Rotational levels of ⁴⁰Ar³⁵Cl⁺ up to J = 80

For the ¹Σ⁺ state of ⁴⁰Ar³⁵Cl⁺, let ρ = r/(2.051 Å) > 0 be the scaled bond length and z = 1 − 1/ρ. At rotational quantum number J, in cm⁻¹,

H_J = 0.2149(−d²/dρ² + J(J + 1)/ρ²) + V, V = 240000z² − 327000z³ − 262000z⁴ − 1107000z⁵ + 12000000z⁶.

The constant B = 0.2149 belongs to the reduced mass 18.65 u. V was fitted to CCSD(T)/def2-TZVPP energies from 1.84 to 2.43 Å (rms error 2 cm⁻¹ about its unrounded minimum) and made to keep a single well outside that range; the rounded numbers define H_J.

Bound the lowest eigenvalue E(J) for J ≤ 80, and the rotational constant B₀ = 0.2149⟨1/ρ²⟩ of the J = 0 state. All claims are about this model, not about experiment.

Bounds, including the coefficients of linear ones, the range of B₀'s percentage change and any figure marked "at least", are rounded outwards (lower ones down, upper ones up). Gaps and percentages come from the printed numbers.

By Sturm's theorem V ≥ 171400(z − 0.00035)² − 0.08 for all z < 1. The right side is Kratzer's potential, 171400/ρ² − 342680/ρ + 171280. Its 1/ρ² term joins the centrifugal one, leaving a Coulomb problem at any J. With g = 171400/0.2149 = 797580.270 and n = ½ + √(g + (J + ½)²),

E(J) ≥ 171400·0.99965²·(1 − g/n²) − 0.08.

At J = 0, n = 893.573636 and E ≥ 191.5; at J = 80, n = 897.194218 and E ≥ 1569.6. The curve 170000z², also under V and with its own g = 791065.612, gives a lower bound β on the next level when n is raised by 1.

Trial functions ρ^p exp(−bρ) have rational moments. For J = 0 take p = 1054 and b = 1052, so that (2108 − k)⟨zᵏ⁺¹⟩ = (4 − 2k)⟨zᵏ⟩ + k⟨zᵏ⁻¹⟩ and ⟨z⟩ = 0.00190, ⟨z²⟩ = 0.000476410, ⟨z³⟩ = 1.80×10⁻⁶, ⟨z⁴⟩ = 6.77×10⁻⁷, ⟨z⁵⟩ = 2.14×10⁻⁹ and ⟨z⁶⟩ = 1.60×10⁻⁹. The kinetic energy is 0.2149·1052²/2107 = 112.876 and ⟨V⟩ = 114.338 − 0.589 − 0.177 − 0.002 + 0.019. The sum ε, rounded up below, is an upper bound, and with the variance σ² Temple's lower bound is ε − σ²/(β − ε).

J | Kratzer's bound | p | b | ε | σ² | β | Temple's bound
0 | 191.5 | 1054 | 1052 | 226.47 | 71.0 | 572 | 226.25
20 | 281.5 | 1052.4 | 1050 | 316.39 | 71.7 | 661.7 | 316.17
40 | 542.4 | 1053.6 | 1050 | 577.20 | 70.5 | 921.9 | 576.98
60 | 972.6 | 1048.5 | 1043 | 1007.76 | 71.6 | 1350.9 | 1007.54
80 | 1569.6 | 1044.15 | 1036 | 1606.19 | 72.2 | 1946.3 | 1605.96

At J = 80 the gap between the bounds, relative to the rotational energy 1380, is 2.7% with Kratzer's curve (200 ms) and 0.017% with Temple's (60 ms, given β). Mixing in the powers ρ^(p−2) to ρ^(p+2) gives [1606.12789, 1606.12803], or 1.0×10⁻⁵% (4 ms, given β, p and b), and with ρ^(p−4) to ρ^(p+4) the gap is 7.2×10⁻⁸% (6 ms). Those nine functions give 226.412701 ≤ E(0) ≤ 226.412702, 316.331682 ≤ E(20) ≤ 316.331683, 577.138071 ≤ E(40) ≤ 577.138072, 1007.697937 ≤ E(60) ≤ 1007.697938 and 1606.128003 ≤ E(80) ≤ 1606.128004.

H_J is linear in λ = J(J + 1), so E is a minimum of linear functions and concave in λ. It lies above the chord from λ = 0 to 6480, and below the line given by the J = 0 trial function, whose ⟨1/ρ²⟩ is 2104²/(2108·2107). For all 81 values of J at once,

226.412 + 0.212919λ ≤ E(J) ≤ 226.47 + 0.214187λ.

At J = 40 (λ = 1640) this reads 575.59916 ≤ E ≤ 577.73668. The chord loses 1.5 there, against 35 for Kratzer's curve.

B₀ is the slope at λ = 0, so it lies between the slopes of the chords on either side. The operator is just as well defined for the unphysical λ = ±¼. Thirteen functions give E ≥ 226.359158228 at λ = −¼, E ≤ 226.412701733 at 0 and E ≥ 226.466245212 at ¼, so 0.21417391 ≤ B₀ ≤ 0.21417402. Zero-point motion thus changes the rotational constant of ⁴⁰Ar³⁵Cl⁺ by −0.3379% to −0.3378%. Dunham's first-order estimate, with ω = 2√(0.2149·240000) and a₁ = −327000/240000 − 2, is B + 3B²(1 + a₁)/ω = 0.21417937, too high by at least 5.3×10⁻⁶.

Concavity also makes the rigid rotor E(0) + B₀λ an upper bound. Its certified excess, beside the usual centrifugal estimate (0.2149²/240000)λ², is:

J | excess | estimate
20 | [0.034060, 0.034109] | 0.033944
40 | [0.51984, 0.52003] | 0.51755
60 | [2.59127, 2.59168] | 2.5776
80 | [8.13163, 8.13235] | 8.0800

At J = 80 the estimate is too low by at least 0.051.

Gaps and ratios use the printed bounds unless stated. Intermediate decimals and uncertified values are each rounded from full precision.